Ground-state bootstrap of a star of quartic oscillators

On the whole of ℝ⁴, with ħ = 1, H = 0.5p_x² + 0.5p_y² + 0.5p_z² + 0.25p_w² + V and
  V = 0.5(x² + y² + z² + w²) + 0.5(x⁴ + y⁴ + z⁴ + w⁴) + [(x − y)⁴ + (x − z)⁴] + 3(x − w)².
Bound the ground energy E₀ on both sides.

Bounds, including derived ones, are rounded outwards (lower ones down, upper ones up). Widths and growth factors come from the printed numbers, and keep two significant digits.

Expanded, V = 2.5x⁴ − 4x³y − 4x³z + 6x²y² + 6x²z² − 4xy³ − 4xz³ + 1.5y⁴ + 1.5z⁴ + 0.5w⁴ + 3.5x² − 6xw + 0.5y² + 0.5z² + 3.5w². The ground state is invariant under (x, y, z, w) → (−x, −y, −z, −w) and (y, z) → (z, y). The partial derivatives of V are
  V_x = 10x³ − 12x²y − 12x²z + 12xy² + 12xz² − 4y³ − 4z³ + 7x − 6w
  V_y = −4x³ + 12x²y − 12xy² + 6y³ + y
  V_z = −4x³ + 12x²z − 12xz² + 6z³ + z
  V_w = 2w³ − 6x + 7w
Stationarity, ⟨[H, O]⟩ = 0, gives
  O = xp_x: ⟨p_x²⟩ = 10⟨x⁴⟩ − 12⟨x³y⟩ − 12⟨x³z⟩ + 12⟨x²y²⟩ + 12⟨x²z²⟩ − 4⟨xy³⟩ − 4⟨xz³⟩ + 7⟨x²⟩ − 6⟨xw⟩
  O = yp_y: ⟨p_y²⟩ = −4⟨x³y⟩ + 12⟨x²y²⟩ − 12⟨xy³⟩ + 6⟨y⁴⟩ + ⟨y²⟩
  O = wp_w: ⟨p_w²⟩ = 4⟨w⁴⟩ − 12⟨xw⟩ + 14⟨w²⟩
  O = xp_y − yp_x: −4⟨x⁴⟩ + 2⟨x³y⟩ + 12⟨x²yz⟩ − 6⟨xy³⟩ − 12⟨xyz²⟩ + 4⟨y⁴⟩ + 4⟨yz³⟩ − 6⟨xy⟩ + 6⟨yw⟩ = 0
  O = xp_z − zp_x: −4⟨x⁴⟩ + 2⟨x³z⟩ + 12⟨x²yz⟩ − 12⟨xy²z⟩ − 6⟨xz³⟩ + 4⟨y³z⟩ + 4⟨z⁴⟩ − 6⟨xz⟩ + 6⟨zw⟩ = 0
  O = 0.5xp_w − wp_x: −10⟨x³w⟩ + 12⟨x²yw⟩ + 12⟨x²zw⟩ − 12⟨xy²w⟩ − 12⟨xz²w⟩ + ⟨xw³⟩ + 4⟨y³w⟩ + 4⟨z³w⟩ − 3⟨x²⟩ − 3.5⟨xw⟩ + 6⟨w²⟩ = 0
So E₀ = ⟨ε⟩, with ε = 7.5x⁴ − 12x³y − 12x³z + 18x²y² + 18x²z² − 12xy³ − 12xz³ + 4.5y⁴ + 4.5z⁴ + 1.5w⁴ + 7x² − 12xw + y² + z² + 7w².

Every state has ⟨O†O⟩ ≥ 0, and the ground state also has ⟨O†[H, O]⟩ ≥ 0, as O cannot lower its energy. For O = ∂_x + W, with a polynomial W, these are ⟨P⟩ ≥ 0 and ⟨N⟩ ≥ 0, where
  P = xV_x + W² − W_x, N = ½V_xx − 2WV_x + 0.5W_x² + 0.5W_y² + 0.5W_z² + 0.25W_w², and likewise in the other variables, with their own ⟨p²⟩ from above as the first term of P.

From below:
  O = ∂_x + 3.2x − 0.3y − 0.3z − 1.2w: P₁ = 10x⁴ − 12x³y − 12x³z + 12x²y² + 12x²z² − 4xy³ − 4xz³ + 17.24x² − 1.92xy − 1.92xz − 13.68xw + 0.09y² + 0.18yz + 0.72yw + 0.09z² + 0.72zw + 1.44w² − 3.2
  O = ∂_y − 0.3x + 1.8y − 0.1w: P₂ = −4x³y + 12x²y² − 12xy³ + 6y⁴ + 0.09x² − 1.08xy + 0.06xw + 4.24y² − 0.36yw + 0.01w² − 1.8
  O = ∂_z − 0.3x + 1.8z − 0.1w: P₃ = −4x³z + 12x²z² − 12xz³ + 6z⁴ + 0.09x² − 1.08xz + 0.06xw + 4.24z² − 0.36zw + 0.01w² − 1.8
  O = ∂_w − 1.2x − 0.1y − 0.1z + 3.4w: P₄ = 4w⁴ + 1.44x² + 0.24xy + 0.24xz − 20.16xw + 0.01y² + 0.02yz − 0.68yw + 0.01z² − 0.68zw + 25.56w² − 3.4
  ε − 0.5P₁ − 0.5P₂ − 0.5P₃ − 0.25P₄ = 2.5x⁴ − 4x³y − 4x³z + 6x²y² + 6x²z² − 4xy³ − 4xz³ + 1.5y⁴ + 1.5z⁴ + 0.5w⁴ − 2.07x² + 1.44xy + 1.44xz − 0.18xw − 1.1675y² − 0.095yz − 0.01yw − 1.1675z² − 0.01zw − 0.12w² + 4.25
This is 3.58 plus a sum of squares, whose exact Gram matrix has size 11.
Hence E₀ ≥ 3.58.

From above:
  O = ∂_x + 4.48x − 0.348y − 0.348z − 0.605w: N₅ = −89.6x⁴ + 114.48x³y + 114.48x³z + 12.1x³w − 115.872x²y² − 16.704x²yz − 14.52x²yw − 115.872x²z² − 14.52x²zw + 44.192xy³ + 8.352xy²z + 14.52xy²w + 8.352xyz² + 44.192xz³ + 14.52xz²w − 2.784y⁴ − 2.784y³z − 4.84y³w − 2.784yz³ − 2.784z⁴ − 4.84z³w − 47.72x² − 7.128xy − 7.128xz + 62.23xw + 6y² − 4.176yw + 6z² − 4.176zw − 7.26w² + 13.74781025
  O = ∂_y − 0.348x + 3.07y − 0.004z + 0.096w: N₆ = −2.784x⁴ + 32.912x³y − 0.032x³z + 0.768x³w − 82.032x²y² + 0.096x²yz − 2.304x²yw + 77.856xy³ − 0.096xy²z + 2.304xy²w − 36.84y⁴ + 0.048y³z − 1.152y³w + 6x² − 11.304xy + 2.86y² + 0.008yz − 0.192yw + 5.275314
  O = ∂_z − 0.348x − 0.004y + 3.07z + 0.096w: N₇ = −2.784x⁴ − 0.032x³y + 32.912x³z + 0.768x³w + 0.096x²yz − 82.032x²z² − 2.304x²zw − 0.096xyz² + 77.856xz³ + 2.304xz²w + 0.048yz³ − 36.84z⁴ − 1.152z³w + 6x² − 11.304xz + 0.008yz + 2.86z² − 0.192zw + 5.275314
  O = ∂_w − 0.605x + 0.096y + 0.096z + 4w: N₈ = 2.42xw³ − 0.384yw³ − 0.384zw³ − 16w⁴ − 7.26x² + 1.152xy + 1.152xz + 56.47xw − 1.344yw − 1.344zw − 53w² + 7.6922285
  −ε − 0.13N₅ − 0.17N₆ − 0.17N₇ − 0.15N₈ = 5.09456x⁴ − 8.472x³y − 8.472x³z − 1.83412x³w + 11.0088x²y² + 2.13888x²yz + 2.27928x²yw + 11.0088x²z² + 2.27928x²zw − 6.98048xy³ − 1.06944xy²z − 2.27928xy²w − 1.06944xyz² − 6.98048xz³ − 2.27928xz²w − 0.363xw³ + 2.12472y⁴ + 0.35376y³z + 0.82504y³w + 0.35376yz³ + 0.0576yw³ + 2.12472z⁴ + 0.82504z³w + 0.0576zw³ + 0.9w⁴ − 1.7474x² + 2.67552xy + 2.67552xz − 4.5604xw − 2.2662y² − 0.00272yz + 0.77712yw − 2.2662z² + 0.77712zw + 1.8938w² − 4.7346563675
This is −6.24 plus a sum of squares, whose exact Gram blocks have sizes 11 and 3.
Hence E₀ ≤ 6.24.

Give weight 1 to x, y, z and w and weight 2 to each momentum. Both conditions, for all O up to a total weight, and stationarity, for products of two such O, form a semidefinite program in the moments. Its least and greatest ⟨H⟩ bound E₀, and its duals are checked exactly. The width between the bounds is relative to the zero-point energy, E₀ − min V ≈ 4.32.

constraints | free moments | lower | upper | width | seconds
⟨V⟩ with position moments only | 29 | 0 | none | — | 0.05
weight 2, without ⟨O†[H, O]⟩ ≥ 0 | 26 | 3.76 | none | — | 0.06
weight 2 (19 operators) | 26 | 3.76 | 5.18 | 0.33 | 0.1
weight 3 (55 operators) | 88 | 4.3205 | 4.369 | 0.011 | 0.9
weight 4 (140 operators) | 228 | 4.324068 | 4.32438 | 7.2×10⁻⁵ | 18

Trial states give E₀ ≤ 4.61 (Hartree product) and E₀ ≤ 4.324084 (15 oscillator states a variable). The bootstrap's upper bound passes the first at weight 3.

With constraints left out at weight 3, each bound's distance from the opposite end of the best interval, [4.324068, 4.324084], grows by the factor in brackets:

restriction | lower | upper
momenta appear in no product | 4.313 (×3.1) | 5.01 (×15)
no O above weight 2 mixes three variables | 4.3201 (×1.1) | 4.370 (×1.0)
⟨O†O⟩ only to weight 2 | 3.83 (×140) | 5.18 (×19)
no O of weight 3 acts on x | 4.16 (×46) | 4.54 (×4.8)
no O of weight 3 acts on y or z | 3.91 (×120) | 5.07 (×17)

The same constraints bound other means. The further columns are uncertified.

mean of | certified at weight 3 | a loose optimum at weight 2, without ⟨O†[H, O]⟩ ≥ 0 | Hartree product state
x² | [0.1677, 0.1711] | 0.1935 | 0.13
y² | [0.2281, 0.2350] | 0.29 | 0.21
w² | [0.1570, 0.1591] | 0.18 | 0.13
xy | [0.0472, 0.0504] | 0.043 | 0 within 10⁻⁴
zw | [0.0252, 0.0277] | 0.027 | 0 within 10⁻⁴
x⁴ | [0.0831, 0.0881] | 0.1326 | 0.047
p_x² | [1.841, 1.863] | 1.60 | 1.98

The loose optimum has ⟨x⁴⟩/⟨x²⟩² = 3.54, while the true ratio is in [2.83, 3.14]. The variance of x is at least 0.167, so the dipole sum rule makes its polarizability at least 4 × 0.167² ≥ 0.111. The harmonic approximation min V + ½Σω, with min V ≈ 0 and ω ≈ 0.81, 1, 1, 3.14, gives 2.975, which is provably too low.